Rabi-coupled bosons on the comb at filling 1

Each site of the infinite comb (a backbone of A sites, each with one B site hanging from it) holds any number of bosons a and b, with n = n_a + n_b. An A site (1/2 of all) has 2 backbone bonds and 1 tooth bond, and a B site has 1 tooth bond.
H = −Σ_backbone K_ij − ¼ Σ_tooth K_ij + Σ u_i, with K_ij = a_i†a_j + b_i†b_j + h.c. and u = 4n_a(n_a − 1) + 4n_b(n_b − 1) − 4n_a n_b − (a†b + b†a).
Bound e, the lowest energy per site at mean density ⟨n⟩ = 1.

Bounds and percentage ranges are rounded outwards (lower ends down, upper ends up). Gaps and other percentages come from the printed numbers.

Anderson's bound writes H as a sum of overlapping cluster Hamiltonians h, each at least its lowest level. A chemical potential handles the density: replacing u by v = u + 2.4n shifts e by 2.4. Each h conserves N = Σ n, so small N can be diagonalized (levels at or near the minimum are rounded down, to certified floors). For the tail of large N, h is bounded by a sum of one-site floors, since ±K_ij ≤ n_i + n_j, and minimizing over the composition, with a†b + b†a ≤ n, gives u ≥ n² − 5n.
A backbone bond has h = −K₁₂ + (4/9)(v₁ + v₂). On |b, b⟩, |a, b⟩, |a, a⟩, |b², 0⟩, |ab, 0⟩, |a², 0⟩ (symmetrized) it is [32/15, −(4/9)√2, 0, −2, 0, 0; −(4/9)√2, 32/15, −(4/9)√2, 0, −2, 0; 0, −(4/9)√2, 32/15, 0, 0, −2; −2, 0, 0, 256/45, −(4/9)√2, 0; 0, −2, 0, −(4/9)√2, 16/45, −(4/9)√2; 0, 0, −2, 0, −(4/9)√2, 256/45]. For N = 0…8 the lowest levels are 0, −0.378, −1.205, −1.418, −1.6804, −1.119, −0.366, 0.909, 2.478. For whole n the floor is (4/9)n² − (97/45)n ≥ 2n − 29/3 on each end, so h ≥ 2N − 58/3, which is at least −1.3334 from N = 9 on.
A tooth bond, from A to B, has h = −¼K₁₂ + (1/9)v₁ + v₂. For N = 0…5 the lowest levels are 0, 0.107, −0.0205, 0.316, 0.313, 0.742, and none is below 1.138 from there to N = 9. For whole n the floor is (1/9)n² − (97/180)n ≥ n − 959/180 on A and n² − 2.85n ≥ n − 3.7 on B, so h ≥ N − 325/36, which is at least 0.9722 from N = 10 on.
So e ≥ −2.4 + 1/2 × (−1.6804) + 1/2 × (−0.0205) ≥ −3.251.

Trial states bound e from above. The best Gutzwiller product of one-site states that was found has probabilities P(0), P(1), … ≈ 0.105, 0.285, 0.459, 0.131, 0.019, 0.001, <0.001, … with |⟨a⟩| = 0.79 and |⟨b⟩| = 0.79 on A, and 0.802, 0.073, 0.124, 0.001, <0.001, … with |⟨a⟩| = 0.26 and |⟨b⟩| = 0.26 on B. From its unrounded amplitudes, on-site energy −1.521 and hopping −1.349 give e ≤ −2.870. Products of clusters of 2 and 1 sites, holding 1/2 of the backbone bonds, give −2.904. Matrix-product states of bond dimension 2, 4 and 8 give −2.918, −2.953 and −2.960.

In the table, a cluster's bonds first have equal weights within a class, each with its share of its ends. Then each u, n and bond gets its own weight. The chemical potential is optimized for every entry. Sectors up to the listed N (lower for a row's smaller clusters) are certified one by one, on symmetric states, which hold the lowest level by Perron–Frobenius. An asterisk means that the tail's floor is reached, so a higher N could do better. Gaps from the reweighted bounds to −2.960 are relative to T = 1.43, the size of the hopping energy in the matrix-product state.
clusters | sites | N ≤ | states in the largest sector | e ≥ (equal) | e ≥ (reweighted) | gap | seconds
bonds | 2, 2 | 18 | 1330 | −3.249 | −3.186* | 16% | 1
pairs of adjacent bonds of one class + tooth bonds | 3, 2 | 24 | 59787 | −3.116 | −3.058* | 6.9% | 24

For the pairs of adjacent bonds of one class + tooth bonds, leaving the weights of n or of u unoptimized gives −3.106 or −3.114. With all weights free, also making equivalent sites agree on every P(n) up to n = 4 gives −3.047. Thus −3.047 ≤ e ≤ −2.960, and the Gutzwiller bound is too high by 6.2% to 13% of T.

With the hopping scaled by s, using reweighted bonds:
s | e ≥ | Gutzwiller e ≤
1/4 | −2.246 (limited by the tail) | −2.167
1/2 | −2.471 (limited by the tail) | −2.316
3/4 | −2.796 (limited by the tail) | −2.561
5/4 | −3.599 (limited by the tail) | −3.231
3/2 | −4.040 (limited by the tail) | −3.629
2 | −4.962 (limited by the tail) | −4.484
As e is concave in s, the true hopping energy at s = 1 is at least (−4.962 + 2.96)/1 = −2.002 and at most (−2.96 + 2.471)/0.5 = −0.978.